The minimal polynomial of a compass model on an open chain of four sites

Each site has a spin ½ with Pauli matrices X, Y, Z, and a string is a product of these. Without writing a matrix, find the lowest eigenvalue E₀ of
  (a) H = X₁X₂ + Z₂Z₃ + X₃X₄
  (b) H = 2X₁X₂ + Z₂Z₃ + 2X₃X₄
  (c) H = −Z₁Z₂ − 4X₂X₃ − Z₃Z₄
  (d) H = 4X₁X₂ + 3Z₂Z₃ + 4X₃X₄

(a) In H², only commuting pairs leave cross terms:
  2(X₁X₂)(X₃X₄) = 2X₁X₂X₃X₄
Multiplying on,
  H² = 3 + 2X₁X₂X₃X₄
  H³ = 5X₁X₂ + 3Z₂Z₃ + 5X₃X₄ − 2X₁Y₂Y₃X₄
  H⁴ = 13 + 12X₁X₂X₃X₄

Try H⁴ = a + bH + cH² + dH³. Four of the coefficients require
  X₁X₂X₃X₄: 2c = 12
  X₁Y₂Y₃X₄: −2d = 0
  constant: a + 3c = 13
  X₁X₂: b + 5d = 0
The only solution is a = −5, b = 0, c = 6, d = 0, and it fits every string. No lower degree works, so the eigenvalues are exactly the roots of x⁴ − 6x² + 5 = (x − 1)(x + 1)(x² − 5). The lowest root is −√5 ≈ −2.2361.

Dividing out that root leaves q(x) = x³ − √5 x² − x + √5, with q(E₀) = −8√5, and the projector on the lowest level is
  q(H)/q(E₀) = (1/4)[1 − (2√5/5)X₁X₂ − (√5/5)Z₂Z₃ − (2√5/5)X₃X₄ + X₁X₂X₃X₄ + (√5/5)X₁Y₂Y₃X₄].
Its trace is 16·(1/4) = 4, the number of ground states, and each coefficient in the bracket is that string's mean over them. As a check, ⟨H⟩ = −2√5/5 − √5/5 − 2√5/5 = −√5.

(b) The cross terms are
  2(2X₁X₂)(2X₃X₄) = 8X₁X₂X₃X₄
Multiplying on,
  H² = 9 + 8X₁X₂X₃X₄
  H³ = 34X₁X₂ + 9Z₂Z₃ + 34X₃X₄ − 8X₁Y₂Y₃X₄
  H⁴ = 145 + 144X₁X₂X₃X₄

Try H⁴ = a + bH + cH² + dH³. Four of the coefficients require
  X₁X₂X₃X₄: 8c = 144
  X₁Y₂Y₃X₄: −8d = 0
  constant: a + 9c = 145
  X₁X₂: 2b + 34d = 0
The only solution is a = −17, b = 0, c = 18, d = 0, which fits every string and gives x⁴ − 18x² + 17 = (x − 1)(x + 1)(x² − 17). The lowest root is −√17 ≈ −4.1231.

Now q(x) = x³ − √17 x² − x + √17, with q(E₀) = −32√17, and
  q(H)/q(E₀) = (1/4)[1 − (4√17/17)X₁X₂ − (√17/17)Z₂Z₃ − (4√17/17)X₃X₄ + X₁X₂X₃X₄ + (√17/17)X₁Y₂Y₃X₄].
Its trace is 16·(1/4) = 4. As a check, ⟨H⟩ = 2·(−4√17/17) − √17/17 + 2·(−4√17/17) = −√17.

(c) The cross terms are
  2(−Z₁Z₂)(−Z₃Z₄) = 2Z₁Z₂Z₃Z₄
Multiplying on,
  H² = 18 + 2Z₁Z₂Z₃Z₄
  H³ = −20Z₁Z₂ − 72X₂X₃ − 20Z₃Z₄ + 8Z₁Y₂Y₃Z₄
  H⁴ = 328 + 72Z₁Z₂Z₃Z₄

Try H⁴ = a + bH + cH² + dH³. Four of the coefficients require
  Z₁Z₂Z₃Z₄: 2c = 72
  Z₁Y₂Y₃Z₄: 8d = 0
  constant: a + 18c = 328
  Z₁Z₂: −b − 20d = 0
The only solution is a = −320, b = 0, c = 36, d = 0, which fits every string and gives x⁴ − 36x² + 320 = (x − 4)(x + 4)(x² − 20). The lowest root is −2√5 ≈ −4.4721.

Now q(x) = x³ − 2√5 x² − 16x + 32√5, with q(E₀) = −16√5, and
  q(H)/q(E₀) = (1/4)[1 + (√5/5)Z₁Z₂ + (2√5/5)X₂X₃ + (√5/5)Z₃Z₄ + Z₁Z₂Z₃Z₄ − (2√5/5)Z₁Y₂Y₃Z₄].
Its trace is 16·(1/4) = 4. As a check, ⟨H⟩ = −√5/5 − 4·(2√5/5) − √5/5 = −2√5.

(d) The cross terms are
  2(4X₁X₂)(4X₃X₄) = 32X₁X₂X₃X₄
Multiplying on,
  H² = 41 + 32X₁X₂X₃X₄
  H³ = 292X₁X₂ + 123Z₂Z₃ + 292X₃X₄ − 96X₁Y₂Y₃X₄
  H⁴ = 2705 + 2624X₁X₂X₃X₄

Try H⁴ = a + bH + cH² + dH³. Four of the coefficients require
  X₁X₂X₃X₄: 32c = 2624
  X₁Y₂Y₃X₄: −96d = 0
  constant: a + 41c = 2705
  X₁X₂: 4b + 292d = 0
The only solution is a = −657, b = 0, c = 82, d = 0, which fits every string and gives x⁴ − 82x² + 657 = (x − 3)(x + 3)(x² − 73). The lowest root is −√73 ≈ −8.5440.

Now q(x) = x³ − √73 x² − 9x + 9√73, with q(E₀) = −128√73, and
  q(H)/q(E₀) = (1/4)[1 − (8√73/73)X₁X₂ − (3√73/73)Z₂Z₃ − (8√73/73)X₃X₄ + X₁X₂X₃X₄ + (3√73/73)X₁Y₂Y₃X₄].
Its trace is 16·(1/4) = 4. As a check, ⟨H⟩ = 4·(−8√73/73) + 3·(−3√73/73) + 4·(−8√73/73) = −√73.